Which solvable potential comes closest to a sum of inverse powers?

In the continuum in three dimensions, H = −∇² + V(r) (ħ = 1, mass ½), with V(r) = −2/r − 3/r^(3/2). With n radial nodes, bound the levels (n = 0, ℓ = 1), (n = 1, ℓ = 0), (n = 0, ℓ = 2) and (n = 1, ℓ = 1) by pointwise comparison with solvable potentials. Errors, in brackets, are relative to the binding energy.

Bounds are rounded outwards (lower ones down, upper ones up). Errors and the gap come from the printed numbers.

Let U be V plus the centrifugal term. If U − W ≥ c everywhere, min–max puts each level above c plus W's level, and U − W ≤ c puts it below. Each c is proved in interval arithmetic, for rounded parameters. Only some of the forms tried are listed. On each side the last is the best, leaving aside any that barely improves on a simpler one. Errors are measured from the middle of the node count's interval.

For n = 0, ℓ = 1, U = −2/r − 3/r^(3/2) + 2/r², and a validated node count gives −1.4445 < E < −1.4444.
- The Kratzer form, W = s(s − 1)/r² − b/r, has the level −b²/(2n + 2s)². With s = 1.47 and b = 3.72: W = 0.6909/r² − 3.72/r and U − W ≥ 0, tightest at r ≈ 0.76 and ∞. Adding −(3.72/2.94)² ≈ −1.601 gives E ≥ −1.61 (11%).
- The Eckart form, W = s(s − 1)α²/sinh²(αr) − bα coth(αr), has the level −b²/(2n + 2s)² − α²(n + s)² if b > 2α(n + s)². With α = 0.35, s = 1.68 and b = 5: W = 0.139944/sinh²(0.35r) − 1.75 coth(0.35r) and U − W ≥ 1.0903, tightest at r ≈ 0.53 and 1.8. Adding −(5/3.36)² − 0.588² ≈ −2.5602 gives E ≥ −1.470 (1.8%).
- Coulomb, with s = 2 and b = 5.87: W = 2/r² − 5.87/r and U − W ≤ 0.955, tightest at r ≈ 1.4. Adding −(5.87/4)² ≈ −2.154 gives E ≤ −1.19 (18%).
- Eckart, with α = 0.21, s = 2 and b = 6.12: W = 0.0882/sinh²(0.21r) − 1.2852 coth(0.21r) and U − W ≤ 1.291, tightest at r ≈ 1.3 and ∞. Adding −(6.12/4)² − 0.42² ≈ −2.517 gives E ≤ −1.22 (16%).
- From above, the search found no gain from moving s away from 2 in the Coulomb form.
The gap is 17%. This is how far the two best curves lie from U:
r | 0.43 | 0.83 | 1.5 | 2.4 | 3.6
probability inside r | 2% | 15% | 51% | 85% | 98%
Eckart, below | 0.019 | 0.016 | 0.003 | 0.011 | 0.072
Eckart, above | 2.281 | 0.191 | 0.014 | 0.141 | 0.247

For n = 1, ℓ = 0, U = −2/r − 3/r^(3/2), and a validated node count gives −3.002 < E < −3.001.
- Eckart, with α = 1.7, s = 0.7 and b = 13.1: W = −0.6069/sinh²(1.7r) − 22.27 coth(1.7r) and U − W ≥ 18.85, tightest at r ≈ 0.021 and 0.90. Adding −(13.1/3.4)² − 2.89² ≈ −23.197 gives E ≥ −4.35 (45%).
- Coulomb, with s = 1 and b = 5.86: W = −5.86/r and U − W ≤ 0.947, tightest at r ≈ 1.4. Adding −(5.86/4)² ≈ −2.146 gives E ≤ −1.19 (60%).

For n = 0, ℓ = 2, U = −2/r − 3/r^(3/2) + 6/r², and a validated node count gives −0.34052 < E < −0.34051.
- Kratzer, with s = 2.39 and b = 2.84: W = 3.3221/r² − 2.84/r and U − W ≥ −0.0001, tightest at r ≈ 3.2 and ∞. Adding −(2.84/4.78)² ≈ −0.3530 gives E ≥ −0.354 (4.0%).
- Eckart, with α = 0.081, s = 2.63 and b = 3.52: W = 0.0281263509/sinh²(0.081r) − 0.28512 coth(0.081r) and U − W ≥ 0.1512, tightest at r ≈ 5.7. Adding −(3.52/5.26)² − 0.21303² ≈ −0.49321 gives E ≥ −0.3421 (0.47%).
- The oscillator form, W = s(s − 1)/r² + b²r², has the level b(4n + 2s + 1). With s = 3 and b = 0.0826: W = 6/r² + 0.00682276r² and U − W ≤ −0.7769, tightest at r ≈ 6.5. Adding 0.0826·7 ≈ 0.5782 gives E ≤ −0.198 (42%).
- Coulomb, with s = 3 and b = 4.18: W = 6/r² − 4.18/r and U − W ≤ 0.1706, tightest at r ≈ 4.3. Adding −(4.18/6)² ≈ −0.4853 gives E ≤ −0.314 (7.8%).

For n = 1, ℓ = 1, U = −2/r − 3/r^(3/2) + 2/r², and a validated node count gives −0.4320 < E < −0.4319.
- Kratzer, with s = 1.31 and b = 3.41: W = 0.4061/r² − 3.41/r and U − W ≥ −0.0015, tightest at r ≈ 1.1 and ∞. Adding −(3.41/4.62)² ≈ −0.5448 gives E ≥ −0.547 (27%).
- Eckart, with α = 0.16, s = 1.61 and b = 4.43: W = 0.02514176/sinh²(0.16r) − 0.7088 coth(0.16r) and U − W ≥ 0.4472, tightest at r ≈ 5.0. Adding −(4.43/5.22)² − 0.4176² ≈ −0.8946 gives E ≥ −0.448 (3.7%).
- Coulomb, with s = 2 and b = 4.17: W = 2/r² − 4.17/r and U − W ≤ 0.1683, tightest at r ≈ 4.3. Adding −(4.17/6)² ≈ −0.4830 gives E ≤ −0.314 (27%).

By these comparisons, the step from (n = 1, ℓ = 0) up to (n = 0, ℓ = 1) is between −0.3 and 3.2, which leaves their order open.